Two electrons on a ring with a lattice of two wells

Two electrons (ħ = m = 1) move in the continuum on a ring of circumference 16, with −8 ≤ x ≤ 8, in the potential v(x) = −0.5 cos(πx/4). They have the softened Coulomb repulsion w(r) = 0.5/√(r² + 0.25) along the chord r = (16/π)|sin(πΔx/16)|. E is the lowest singlet without flux. What does a flux Φ of half a quantum do?

Bounds, including those on w and one-electron levels, are rounded outwards (lower ones down, upper ones up). Tabulated gaps come from the printed numbers.

The lowest one-electron levels are:
Φ | orbital | free wavenumber | energy to first order in v | certified at least
0 | 1 | 0 | 0 + 0 | −0.245
0 | 2, 3 | ±(1/8)π | 0.077 + 0 ± 0.250 | −0.242, 0.192
½ | 1, 2 | ±(1/16)π | 0.019 + 0 ± 0 | −0.244, −0.244
Dropping w gives E ≥ −2 × 0.245 = −0.490, and w ≥ w(16/π) ≥ 0.097 raises that to −0.393.

A preliminary trial state gives E ≤ −0.38. Bazley's inequality w ≥ P[P(w + c)⁻¹P]⁻¹P − c holds for any projection P and shift c > 0. If P keeps the orbital products with energy under the cutoff −0.38 + c, all others stay at or above −0.38, and a finite matrix gives the bound. For the orbitals (1,1) alone, ⟨w⟩ ≈ 0.308 would become 1/1.924 − 0.3 ≈ 0.220 at c = 0.3. The cutoff −0.08 keeps (1,1), (1,2) and (2,2), where 1/(w + 0.3) ≈ [[1.924, 0, −0.566], [0, 1.355, 0], [−0.566, 0, 1.917]]. From unrounded entries and orbital energies, H becomes [[−0.221, 0, 0.168], [0, −0.049, 0], [0.168, 0, −0.212]], which gives −0.385. The final trial state's main configurations in the first eight orbitals have these uncertified weights.
orbitals | energy | in that matrix's lowest state | in the final trial state
(1,1) | −2 × 0.245 = −0.490 | 0.5123 | 0.5118
(2,2) | −2 × 0.242 = −0.484 | 0.4877 | 0.4881
all others | – | under 0.0005 | 0.0001

Rayleigh–Ritz gives upper bounds, and gaps are relative to w's effect, 0.105.
c | cutoff | states | lower | upper | gap | time
0.3 | −0.08 | 3 | −0.38461 | −0.38445 | 0.15% | 30 ms
1 | 0.62 | 16 | −0.3845356 | −0.3845334 | 0.0021% | 30 ms
3 | 2.62 | 59 | −0.3845351 | −0.3845346 | 0.00048% | 40 ms
So −0.3845351 ≤ E ≤ −0.3845346. Even without w, the enclosures of the orbital energies would leave a gap of 2.9×10⁻⁷. The trial state has ⟨w⟩ ≈ 0.102 and largest natural occupations 1.024, 0.976, under 0.001, under 0.001.

The same method encloses the other states.
state | bound without w | main orbitals and weight | lower | upper | minus E
lowest triplet at Φ = 0 | −0.487 | (1,2), over 99% | −0.3844937 | −0.3844932 | [0.0000409, 0.0000419]
lowest singlet at Φ = ½ | −0.488 | degenerate | −0.3845040 | −0.3845035 | [0.0000306, 0.0000316]
lowest triplet at Φ = ½ | −0.488 | degenerate | −0.3845192 | −0.3845178 | [0.0000154, 0.0000173]
The flux raises the ground state by between 0.0000154 and 0.0000173. The ground state is a singlet at Φ = 0 and a triplet at Φ = ½.

Other repulsions give:
w | ground state at Φ = 0 | at Φ = ½ | shift
0.05/√(r² + 0.25) | singlet [−0.47674, −0.47673] | triplet [−0.47652, −0.47651] | [0.00021, 0.00023]
0.125/√(r² + 0.25) | singlet [−0.46126, −0.46125] | triplet [−0.46118, −0.46117] | [0.00007, 0.00009]
0.25/√(r² + 0.25) | singlet [−0.43566, −0.43565] | triplet [−0.43562, −0.43561] | [0.00003, 0.00005]
0.75/√(r² + 0.25) | singlet [−0.33347, −0.33346] | triplet [−0.33347, −0.33346] | [−0.00001, 0.00001]